How strongly is ⁹Be⁺–⁴He bound?

Let ρ = r/(2.9 Å) > 0 be the scaled separation in ⁹Be⁺–⁴He, and u = 1/ρ. At rotational quantum number J, in cm⁻¹,

H = −B d²/dρ² + BJ(J + 1)u² + V, B = 0.7231, V = −219u⁴ + 417u⁶ − 1758u⁸ + 2645u¹⁰ − 1521u¹² + 308u¹⁴.

B belongs to the reduced mass 2.772 daltons. V was fitted to counterpoise-corrected CCSD(T) energies in a diffuse triple-zeta basis from 2.4 to 6.3 Å (rms error 0.2% of the depth), so its coefficients are not the true long-range constants. The rounded numbers define H, whose continuum starts at 0.

Bound the lowest energy E at J = 0, and find the highest J at which H has a negative eigenvalue. All claims are about this model, not about experiment.

Bounds, including the tabulated min U and any figure marked "at least" or "at most", are rounded outwards (lower ones down, upper ones up). The percentages below come from the printed numbers.

V is lowest at u = 0.9843 (r = 2.946 Å), so E ≥ −128.56. The harmonic quantum there is 77.13. For any W(u), H = B(−d/dρ + W)(d/dρ + W) + U at J = 0, with U = V − 0.7231(W² + u² dW/du), so E ≥ min U. The wall 308u¹⁴ keeps U bounded below only if W has degree at most 7, with a top coefficient of at most 20.7 in size. With a constant and one power, the bounds and their slack (the distance to the best upper bound below, −93.56) are:

W | min U | slack/zero-point energy (35.0)
12.8 − 14u | −120 | 76%
12.3 − 14u² | −111 | 50%
11.8 − 14u³ | −102.0 | 24%
10.1 − 12.05u⁴ | −99.5 | 17%
7 − 8.5u⁵ | −104 | 30%
5 − 6u⁶ | −109 | 44%
3.4 − 4.3u⁷ | −112 | 53%

The best of these has U ≈ −73.763 − 42.990u⁴ + 34.853u⁵ + 417.000u⁶ − 1862.996u⁸ + 2645.000u¹⁰ − 1521.000u¹² + 308.000u¹⁴, with minima −73.83 at u = 0.29, −99.44 at u = 0.93 and −97.65 at u = 1.31. Each row below adds the power for which the search found the highest bound (the time is for its last solution alone):

added | W | min U | slack | time
u⁷ | 11.545 − 15.8u⁴ + 1.65u⁷ | −96.4 | 8.1% | 500 ms
u | 3.841 + 15.174u − 27.385u⁴ + 5.652u⁷ | −93.77 | 0.60% | 300 ms
u⁶ | −2.8632 + 28.2936u − 46.308u⁴ + 24.94u⁶ − 6.802u⁷ | −93.74 | 0.51% | 200 ms
u³ | 11.384 − 11.752u + 100.075u³ − 145.898u⁴ + 63.9937u⁶ − 20.5408u⁷ | −93.72 | 0.46% | 200 ms
u⁵ | barely better | – | – | 200 ms
u² | −11.127 + 225.8367u − 890.6404u² + 1747.8118u³ − 1791.8435u⁴ + 866.7816u⁵ − 137.4189u⁶ − 12.149u⁷ | −93.68 | 0.34% | 300 ms

From above, ρ^52 exp(−48.7ρ) has ⟨uⁿ⟩ = 97.4ⁿ(104 − n)!/104!. Its kinetic energy is 16.650 and ⟨V⟩ = −178.603 + 325.884 − 1371.088 + 2145.830 − 1339.078 + 307.267, so E ≤ −93.13. With the same exponential, Ritz's method gives −93.55 with ρ^51 to ρ^54 and −93.56 with ρ^49 to ρ^58. The dissociation energy of ⁹Be⁺–⁴He thus lies in [93.56, 93.68] cm⁻¹, at least 72.7% of the well's depth. The harmonic level, min V plus half the quantum or −89.995, is too high by at least 3.5.

Rotation unbinds the pair once 0.7231J(J + 1) + U/u² ≥ 0 everywhere. With W = 0, V/u² ≥ −142.90, which rules out J ≥ 14. With W = 9.3u − 13.7u⁴,

U/u² ≈ −69.266 − 219.000u² + 223.886u³ + 417.000u⁴ − 1893.719u⁶ + 2645.000u⁸ − 1521.000u¹⁰ + 308.000u¹² ≥ −121.684,

and 0.7231·13·14 = 131.6042 rules out J ≥ 13. At J = 12, 60 powers of ρ give an energy of at most −1.50. So the last bound rotational level of ⁹Be⁺–⁴He has J = 12.

Gaps and ratios use the printed bounds unless stated. Intermediate decimals and uncertified values are each rounded from full precision, but the harmonic level uses the printed min V and quantum. The final lower bound is that of the W with 8 adjustable terms.